Extinction rate of an epidemic with a latent stage

Each site of an infinite chain is empty (0) or holds a particle (exposed, E, or infectious, I). Strings of adjacent sites change as follows:
I → 0 at rate 1
E → I at rate 0.5
I0 → IE and 0I → EI at rate 0.25 each
Bound the gap α above the empty state: the supremum of the rates at which the mean particle number decays exponentially from every finite start.

Bounds are rounded outwards (lower ones down, upper ones up). Percentages come from the printed bounds.

Let [w] count the occurrences of a pattern w, with * for any site, and let a prime denote the expected rate of change. Empty sites can be eliminated, as in [E0] = [E] − [EE] − [EI]. Then
[E]′ = −0.5[E] + 0.5[I] − 0.25[EI] − 0.25[IE] − 0.5[II]
[I]′ = 0.5[E] − [I]
[EE]′ = −[EE] + 0.25[E*I] − 0.25[EEI] − 0.25[EII] + 0.25[I*E] − 0.25[IEE] − 0.25[IIE]
[EI]′ = 0.25[I] + 0.5[EE] − 1.75[EI] − 0.25[II] + 0.25[I*I] − 0.25[IEI] − 0.25[III]
[IE]′ = 0.25[I] + 0.5[EE] − 1.75[IE] − 0.25[II] + 0.25[I*I] − 0.25[IEI] − 0.25[III]
[II]′ = 0.5[EI] + 0.5[IE] − 2[II]

Lower bounds. These equations need not close. It is enough to find a combination F, at least a multiple of the particle number, with F′ ≤ −γF in every finite configuration; then α ≥ γ.
- F = 50[E] + 31[I] has F′ = −9.5[E] − 6[I] − 12.5[EI] − 12.5[IE] − 25[II]. On the configurations E, I, EE, EI, IE, II, −F′/F is 0.19, 0.19, 0.19, 0.35, 0.35, 0.60. In general −F′ − 0.19F = 0.11[I] + 12.5[EI] + 12.5[IE] + 25[II] ≥ 0, so α ≥ 0.19.
- F = 100[E] + 51[I] − 32[EE] − 24[EI] − 24[IE] − 22[II] = 68[E] + 29[I] + 24[0E] + 22[0I] + 8[E0] + 6[EI] has F′ = −24.5[E] − 13[I] + 8[EE] + 6[EI] + 6[IE] + 6[II] − 8[E*I] + 8[EEI] + 8[EII] − 8[I*E] − 12[I*I] + 8[IEE] + 12[IEI] + 8[IIE] + 12[III]. On the configurations E, I, EE, EI, IE, II, −F′/F is 0.25, 0.25, 0.24, 0.25, 0.25, 0.25. In general −F′ − 0.24F = 0.18[E] + 0.04[I] + 0.24[0E] + 0.72[0I] + 0.08[E0] + 0.56[EI] + 8[E0I] + 8[I0E] + 12[I0I] ≥ 0, so α ≥ 0.24.

Upper bounds. Ending the process once its particles span more than 2 sites only speeds the decay. The shapes E, I, EE, EI, IE, II then have the generator G = [[−0.5,0.5,0,0,0,0], [0,−1.5,0,0.25,0.25,0], [0,0,−1,0.5,0.5,0], [1,0,0,−1.75,0,0.5], [1,0,0,0,−1.75,0.5], [0,2,0,0,0,−2.5]]. The vector f = (58, 20, 70, 47, 47, 18) has −Gf = (19, 6.5, 23, 15.25, 15.25, 5) ≤ 0.329f, so α ≤ 0.329. Widths 1, 2, 3, 5, 7 with f optimized give 0.500, 0.327, 0.276, 0.2536, 0.25076 (the last in 2 s).

An F with F′ ≥ −γF likewise gives α ≤ γ. Linear programs over the patterns up to each length, verified in integers, give:
length | α ≥ | α ≤ | seconds
1 | 0.190 | 1.00 | 0.2
2 | 0.2471 | 0.302 | 0.2
3 | 0.25006 | 0.266 | 0.2
4 | 0.25034 | 0.2553 | 0.6
5 | 0.25037 | 0.2520 | 7

So 0.25037 ≤ α ≤ 0.25076, a width of 0.16% of the upper bound. Counts of single sites reach 76% of the upper bound.